Spin conditions in density-matrix bounds: Ca₂⁻, (5e, 8o)

The bond length is set to 3.56 Å. H is the Coulomb Hamiltonian of 5 electrons in the 8 natural orbitals of a CASSCF/cc-pVDZ solution, averaged equally over ²B₂u and ⁴Au, with 18 inner orbitals (5 ag, 2 b₂g, 2 b₃g, 5 b₁u, 2 b₂u, 2 b₃u) kept full. This finite model is defined by its integrals in double precision, and its lower bounds say nothing about the continuum.

Orbitals (D2h labels; main atomic weights):
1 (ag): σ; Ca 4s 98%
2 (b₁u): σ*; Ca 4s 88%, Ca 4p 10%
3 (b₂u): π; Ca 4p 92%
4 (b₃u): π; Ca 4p 97%
5 (ag): σ; Ca 4p 98%
6 (b₂g): π*; Ca 4p 100%
7 (b₃g): π*; Ca 4p 99%
8 (b₁u): σ*; Ca 4p 83%, Ca 4s 8%

The determinant Φ with occupations |22100000⟩ and unpaired spins up lies at −1353.4856 hartree. E is H's lowest doublet eigenvalue, in millihartree (mEh) from there, and −E will be called the correlation energy. How much does each way of imposing the spin tighten the lower bound, and can the bounds order the doublet and the quartet of this H?

Energy bounds are rounded outwards (lower ones down, upper ones up). The gaps and percentages that follow come from the printed numbers.

⟨H⟩ is linear in the one- and two-electron density matrices (the moments), so its minimum under conditions that every state obeys is a lower bound, here certified in interval arithmetic. The minimizing moments are called the optimum. With annihilators a, occupations n = a†a and their total N, ⟨B†B⟩ ≥ 0 for any linear combination B of monomials aa (D), a†a† (Q) or a†a (G). For aaa (T1) or a†aa (T2), the three-electron terms cancel in ⟨B†B + BB†⟩ ≥ 0. T2′ is ⟨B†B + CC†⟩ ≥ 0, where C is of type a†aa and B adds single annihilators to it.

Full CI (126 ²B₂u functions) gives a state Ψ with the leading weights |22100000⟩ 0.818, |20102000⟩ 0.040, |11110100⟩ 0.026, |12101000⟩ 0.016, |11101001⟩ 0.015, |21001010⟩ 0.012 and occupations 1.874, 1.787, 0.992, 0.072, 0.147, 0.053, 0.041, 0.034. Another doublet lies only about 5.5 mEh higher, so an optimum may resemble a mixture of states more than Ψ. Ψ proves E ≤ −47.142 and is numerically exact, so a lower bound's gap to that is its own slack. The lowest quartet (⁴Au, led by |21110000⟩ 0.810, |11111000⟩ 0.061) is at most −27.580 and the lowest sextet (⁶Au, led by |11111000⟩ 0.965, |11001110⟩ 0.012) is at most 11.7.

With only ⟨X(N − 5)⟩ = 0, for X = 1 or a†a, every spin is admitted. ⟨X(S_z − 1/2)⟩ = 0 admits every S ≥ 1/2. ⟨S²⟩ = 3/4 can also be put on spin-averaged moments. One can also fix ⟨S²⟩ together with any S_z of the doublet. In the top component, S_z = 1/2, which is Ψ's and has 3 ↑ and 2 ↓ electrons, ⟨S₋S₊⟩ = 3/4 − 1/2×3/2 = 0, so ⟨XS₊⟩ = 0 as well.

Lower bounds on E, with gaps over the correlation energy (– was not run):
imposed | moments | DQG | DQG+T1 | DQG+T1+T2′ | seconds | ⟨S²⟩ at DQG
no spin | 202 | −65.90 (40%) | −63.54 (35%) | −50.64 (7.4%) | 0.1/0.2/0.9 | 0.90
S², averaged | 202 | −65.77 (40%) | −63.49 (35%) | −49.81 (5.7%) | 0.1/0.2/1 | 0.75
S_z = 1/2 alone | 480 | −61.09 (30%) | −58.63 (24%) | – | 0.3/0.6 | 1.06
S², S_z = 1/2, S₊ | 480 | −59.53 (26%) | −57.33 (22%) | −48.203 (2.3%) | 0.3/0.6/3.7 | 0.75

The top component closes 33% of the averaged DQG gap.

With S_z = 1/2 alone, the DQG optimum breaks ⟨XS₊⟩ = 0 for X = a†₃↓a₃↑.
term of XS₊ | Ψ | that optimum
a†₁↑a†₃↓a₃↑a₁↓ | −0.005 | −0.006
a†₂↑a†₃↓a₃↑a₂↓ | −0.007 | 0.017
n₃↓ − n₃↑n₃↓ | 0.015 | 0.075
a†₃↓a†₄↑a₄↓a₃↑ | 0.000 | 0.051
a†₃↓a†₅↑a₅↓a₃↑ | −0.002 | 0.017
a†₃↓a†₆↑a₆↓a₃↑ | 0.000 | −0.002
a†₃↓a†₇↑a₇↓a₃↑ | 0.000 | −0.007
a†₃↓a†₈↑a₈↓a₃↑ | −0.001 | −0.002
sum | 0.000 | 0.143

Even in the top component, the DQG optimum violates T1, for example on orbitals 1 [σ], 2 [σ*], 3, 4 [π], 5 [σ] and 6 [π*]. Take B₁ = a₅↑a₄↑a₃↓, B₂ = a₆↑a₃↑a₂↓ and B₃ = a₄↑a₃↑a₁↓, with {B₁†, B₂} = 0 (braces are anticommutators).
rounded mean of | Ψ | DQG
{B₁†, B₁} = n₃↓n₄↑n₅↑ + (1−n₃↓)(1−n₄↑)(1−n₅↑) = 1 − n₃↓ − n₄↑ − n₅↑ + n₃↓n₄↑ + n₃↓n₅↑ + n₄↑n₅↑ | 0.8708 | 0.6646
{B₂†, B₂} = n₂↓n₃↑n₆↑ + (1−n₂↓)(1−n₃↑)(1−n₆↑) | 0.0228 | 0.0704
{B₃†, B₃} = n₁↓n₃↑n₄↑ + (1−n₁↓)(1−n₃↑)(1−n₄↑) | 0.0278 | 0.0242
{B₁†, B₃} = −[n₄↑ + (1−n₄↑)]a†₃↓a†₅↑a₃↑a₁↓ = −a†₃↓a†₅↑a₃↑a₁↓ | 0.0893 | 0.0909
{B₂†, B₃} = [n₃↑ + (1−n₃↑)]a†₂↓a†₆↑a₄↑a₁↓ = a†₂↓a†₆↑a₄↑a₁↓ | −0.0109 | −0.0334
For B = B₁ − 3B₂ − 6B₃, the last column gives ⟨B†B + BB†⟩ = 0.6646 + 9×0.0704 + 36×0.0242 − 12×0.0909 − 36×0.0334 = −0.1238, against 0.6128 in Ψ. Alone, this 3×3 block gains next to nothing.

There too, the DQG optimum violates T2, for example on orbitals 1 [σ] and 2 [σ*]. For B = a†₁↓a₂↑a₁↑, {B†, B} = n₁↑(1−n₁↓)n₂↑ + (1−n₁↑)n₁↓(1−n₂↑) = n₁↓ − n₁↑n₁↓ + n₁↑n₂↑ − n₁↓n₂↑ has the mean 0.015 in Ψ, but −0.013 in that optimum. Alone, this inequality gives E ≥ −59.51, closing 0.2% of the gap.

With averaged moments, the DQG optimum violates T1, for example on orbitals 1 [σ], 4 [π] and 5 [σ]. Take B₁ = a₅↓a₄↑a₁↑ and B₂ = a₅↑a₄↓a₁↑.
rounded mean of | averaged Ψ | DQG
{B₁†, B₁} = n₁↑n₄↑n₅↓ + (1−n₁↑)(1−n₄↑)(1−n₅↓) = 1 − n₁↑ − n₄↑ − n₅↓ + n₁↑n₄↑ + n₁↑n₅↓ + n₄↑n₅↓ | 0.024 | 0.013
{B₂†, B₂} = n₁↑n₄↓n₅↑ + (1−n₁↑)(1−n₄↓)(1−n₅↑) | 0.024 | 0.009
{B₁†, B₂} = [n₁↑ + (1−n₁↑)]a†₄↑a†₅↓a₅↑a₄↓ = a†₄↑a†₅↓a₅↑a₄↓ | 0.000 | 0.017
In the last column the cross term's size exceeds the Cauchy–Schwarz limit √(0.013×0.009) = 0.011. For B = B₁ − B₂, ⟨B†B + BB†⟩ = 0.013 + 0.009 − 2×0.017 = −0.012, against 0.048 in the averaged Ψ.

The quartet is bounded with averaged moments and ⟨S²⟩ = 15/4. With the top component's bounds and the two trial energies, that encloses its height above the doublet.
conditions | quartet ≥ | at least | at most
DQG | −48.0 | −48.0 − (−47.142) = −0.858 | −27.580 − (−59.53) = 31.950
DQG+T1 | −43.96 | −43.96 − (−47.142) = 3.182 | −27.580 − (−57.33) = 29.750
DQG+T1+T2′ | −36.13 | −36.13 − (−47.142) = 11.012 | −27.580 − (−48.203) = 20.623
DQG+T1 proves that the doublet is the lower of the two in these orbitals, and the last rung pins the splitting to a width of 9.611, or 49% of the trial energies' difference.